A moment hierarchy for spins 5/2 on a snub dodecahedron

All 60 sites have spin s = 5/2. H = Σ J Sᵢ·Sⱼ over 150 bonds:
J = 1 on the path 1–2–…–60, 1–3, 1–12, 1–13, 1–60, 2–4, 2–59, 2–60, 3–5, 3–6, 4–38, 4–39, 5–7, 5–38, 6–8, 6–9, 7–33, 7–35, 8–10, 8–33, 9–11, 9–12, 10–20, 10–31, 11–14, 11–20, 12–14, 13–15, 13–60, 14–16, 15–17, 15–49, 16–18, 16–19, 17–48, 17–49, 18–22, 18–23, 19–21, 19–22, 20–31, 21–30, 21–31, 22–24, 23–25, 23–47, 24–26, 24–27, 25–46, 25–47, 26–28, 26–43, 27–29, 27–30, 28–42, 28–43, 29–32, 29–34, 30–32, 32–34, 33–35, 34–36, 35–37, 36–41, 36–42, 37–40, 37–41, 38–40, 39–54, 39–56, 40–54, 41–44, 42–44, 43–45, 44–53, 45–52, 45–53, 46–51, 46–52, 47–51, 48–50, 48–51, 49–58, 50–57, 50–58, 52–55, 53–55, 54–56, 55–57, 56–59, 57–59, 58–60
It has 4.9×10⁴⁶ states and 60 site symmetries. Enclose its ground-state energy E₀.

Bounds are rounded outwards (lower ones down, upper ones up), and μ is rounded up. Gaps and percentages come from the printed bounds.

Luttinger–Tisza. The matrix J has det(x − J) = (x + 1)⁶(x − 5)(x⁴ − 8x² − 2x + 10)⁴(x⁴ − 2x³ − 13x² + 4x + 19)³(x⁵ + x⁴ − 11x³ − 19x² − x + 1)⁵. Its lowest eigenvalue is about −2.5581 (3-fold), so J + μ ⪰ 0 for μ = 2.559. Then H + ½Σ μSᵢ² is a sum of squares, and E₀ ≥ −½Σ μ s(s+1) = −½(60×2.559×8.75) ≥ −671.74. With s² instead, unentangled states have ⟨H⟩ ≥ −479.82.

Or split H into solvable pieces and their symmetry images, and add up the minima. S(A) sums the spins on the sites A:
  0.25 S₁·S(3,12) ≥ −0.25×(5/2)×(5 + 1) = −3.75 [60 images]
  0.25 S(1,2,3)² ≥ 0.25×(1/2)×(3/2) = 0.1875 [60 images]
  0.25 S(1,2,60)² ≥ 0.25×(1/2)×(3/2) = 0.1875 [20 images]
Pairs in several pieces get their full J: 2×0.5 = 1 on 1–2, 1–13; 0.5 + 2×0.25 = 1 on 1–3 (and pairs equivalent by symmetry). Subtract the squares' s(s+1) terms, 60×8.75 = 525. So E₀ ≥ −60×3.75 + 60×0.1875 + 20×0.1875 − 525 = −735.

Matrix-product states of spin 2 keeping 10, 30, 100 and 300 multiplets (1000 s) certify E₀ ≤ −441.36, −471.38, −505.34 and −517.70. From below, minimize ⟨H⟩ over moments that obey ⟨O†O⟩ ≥ 0 for O in a growing span of operators, and two commutator conditions that any ground state meets. Quadratics are Sᵢ·Sⱼ, Sᵢ×Sⱼ and the symmetric traceless tensors SᵢᵃSⱼᵇ (also with i = j). Gaps are relative to the best trial energy, −517.70:
  the identity and the 60 spins, which is Luttinger–Tisza with the best μ (37 moments, <0.1 s): E₀ ≥ −671.51, gap 30%
  + quadratics on the 150 bonds (804 moments, 3 s): E₀ ≥ −555.01, gap 7.2%
  + ⟨[H, Sᵢ·Sⱼ×Sₖ]⟩ = 0 on connected sites, where it needs no new moments (804 moments, 3 s): no gain at this precision
  + ⟨[O†, [H, O]]⟩ ≥ 0 on bonds (807 moments, 4 s): no gain at this precision
So −9.251 ≤ E₀/60 ≤ −8.628. Entanglement gains at least −479.82 + 517.7 = 37.88, and the enclosure's width, 37.31, is 98.5% of that.

The quadratics gain 116.5 in reaching −555.01. That bound falls to −589.23 (29% of the gain lost) without Sᵢ·Sⱼ, falls to −671.51 (100% of the gain lost) without Sᵢ×Sⱼ and barely changes without the tensors.

Uncertified mean ⟨Sᵢ·Sⱼ⟩ in the last relaxation (trial state in brackets), for 510 of the 1770 pairs:
  distance 1: −3.31 (−3.26) on 60 pairs like 1–2, −5.17 (−4.71) on 60 pairs like 1–3, −1.55 (−1.32) on 30 pairs like 1–13
  distance 2: 4.83 (4.25) on 30 pairs like 1–4, 1.31 (1.25) on 60 pairs like 1–5, 2.27 (1.95) on 60 pairs like 1–6, 0.43 (0.23) on 60 pairs like 1–11
  distance 3: −0.72 (−0.59) on 60 pairs like 1–7
  distance 4: −1.94 (−2.28) on 30 pairs like 1–18
  distance 5: −1.80 (−1.63) on 60 pairs like 1–22
The pieces' gap of 42% arises as the trial state's unrounded correlations give 0.25 S₁·S(3,12) ≈ −2.4 against −3.75, 0.25 S(1,2,3)² ≈ 1.9 against 0.1875 and 0.25 S(1,2,60)² ≈ 1.7 against 0.1875.

With ⟨H⟩ at most the trial energy, quadratics and commutators certify that in any ground state ⟨Sᵢ·Sⱼ⟩, averaged over the 30 pairs like 1–13, is in [−4.74, 1.54], which leaves its sign open. Likewise S(S+1) ≤ 1404.1, so the total spin is at most 36.